Effective mass along ∇y from the ground state's density, in an orthorhombic lattice with space group Pnma

In the infinite continuum, H = −∇² + (∇²√ρ)/√ρ has ground state √ρ, where

ρ = 1 + 0.25 C₁ + 0.25 C₂ + 0.5 C₃
C₁ = cos x cos z
C₂ = sin y sin z
C₃ = sin x sin y cos z

The coordinates are the phases of the reciprocal basis vectors, in which ∇² = ∂x² + 1.5∂y² + 0.5∂z². For small k along ∇y the lowest band is φ|k|². Bound φ = m/m*, which is also a mean-field condensate's superfluid fraction at this density.

Bounds are rounded outwards (lower ones down, upper ones up). Percentages come from the printed numbers.

For periodic u, the state √ρ exp(iκ(y + u)) has energy κ²J, where J = ⟨ρ|∇(y + u)|²⟩ is a mean over the cell. The best u is exact to order κ², so φ = min J/1.5. Subdividing the cell proves 0.38 ≤ ρ ≤ 1.62, so φ ≥ 0.38. By Cauchy–Schwarz, any conserved current also gives a lower bound. A uniform one gives φ ≥ 1/⟨1/ρ⟩ ≥ 0.92, and straight streamlines (Leggett) the mean of each line's harmonic mean, φ ≥ 0.94. At fixed y, ρ averages to 1, so no u(y) improves on φ ≤ 1.

Any u has a residual r = ∇·ρ∇(y + u), and correcting it would lower J by exactly ⟨r (−∇·ρ∇)⁻¹ r⟩. Replacing ρ there by its extremes puts the minimum between J − R/0.38 and J − R/1.62, where R = ⟨r (−∇²)⁻¹ r⟩. These ten waves are needed, with −∇²f = tf:

wave | t | mean square
f₁ = cos y sin z | 2 | 1/4
f₂ = sin x cos y cos z | 3 | 1/8
f₃ = cos x cos y sin 2z | 4.5 | 1/8
f₄ = sin 2x cos y | 5.5 | 1/4
f₅ = sin 2y | 6 | 1/2
f₆ = sin 2x cos y cos 2z | 7.5 | 1/8
f₇ = sin 2y cos 2z | 8 | 1/4
f₈ = sin x sin 2y sin 2z | 9 | 1/8
f₉ = cos 2x sin 2y | 10 | 1/4
f₁₀ = cos 2x sin 2y cos 2z | 12 | 1/8

∇y·∇C₁ = 0, ∇y·∇C₂ = 1.5 f₁ and ∇y·∇C₃ = 1.5 f₂. So u = 0 has r = 0.375 f₁ + 0.75 f₂ and R = 0.375²×(1/4)/2 + 0.75²×(1/8)/3 ≈ 0.04102, giving 0.928 ≤ φ ≤ 0.984, which gains nothing from below. Next vary u in f₁ and f₂.

−∇·(C₁∇f₁) = (5/4) f₃
−∇·(C₂∇f₁) = (3/4) f₅ − f₇
−∇·(C₃∇f₁) = f₈
−∇·(C₁∇f₂) = (7/8) f₄ + (9/8) f₆
−∇·(C₂∇f₂) = (5/4) f₈
−∇·(C₃∇f₂) = (3/8) f₅ + (1/2) f₇ − (5/8) f₉ − (3/4) f₁₀

With coefficients c₁ and c₂, J = 1.5 − 0.1875 c₁ − 0.1875 c₂ + 0.5 c₁² + 0.375 c₂². Near its minimum, u = 0.19 f₁ + 0.25 f₂ has J ≈ 1.45899 and
r = −0.005 f₁ − 0.059375 f₃ − 0.0546875 f₄ − 0.0825 f₅ − 0.0703125 f₆ − 0.015 f₇ − 0.173125 f₈ + 0.078125 f₉ + 0.09375 f₁₀.
Then R ≈ 0.001554 (its largest parts being 36% from f₅, 27% from f₈ and 9.8% from f₉), so 0.9699 ≤ φ ≤ 0.9721. The best u has the symmetry of ∇y·∇ρ, and all such waves up to a cutoff give:

symmetrized waves in u | J/1.5 ≤ | φ ≥ | φ ≤ | width/(1 − φ) | time
2 with t ≤ 3 | 0.9727 | 0.9699 | 0.9721 | 7.7% | 5 ms
7 with t ≤ 6 | 0.9722 | 0.9706 | 0.9718 | 4.2% | 1 ms
16 with t ≤ 10.5 | 0.97164 | 0.97134 | 0.97157 | 0.81% | 0.9 ms
39 with t ≤ 18 | 0.971520 | 0.971495 | 0.971515 | 0.070% | 1 ms
87 with t ≤ 30 | 0.9715097 | 0.9715074 | 0.9715092 | 0.0063% | 10 ms
196 with t ≤ 51 | 0.97150866 | 0.97150857 | 0.97150864 | 0.00025% | 12 ms

So 1.02932692 ≤ m*/m ≤ 1.02932700. Second order in ρ − 1 gives 1 − 0.04102/1.5, which is provably too high, by about 4.0% of 1 − φ. Along ∇x, φ lies in [0.9782, 0.9783], so that direction is lighter. Along ∇z, φ lies in [0.9852, 0.9853], so that direction is lighter.

Changing the modulation gives:

ρ | second order | certified φ
1 + 0.125 C₁ + 0.125 C₂ + 0.25 C₃ | 0.9932 | [0.9930, 0.9931]
1 + 0.25 C₂ + 0.5 C₃ | 0.9727 | [0.9717, 0.9718]
1 + 0.25 C₁ + 0.5 C₃ | 0.9844 | [0.9838, 0.9839]
1 + 0.25 C₁ + 0.25 C₂ | 0.9883 | [0.9880, 0.9881]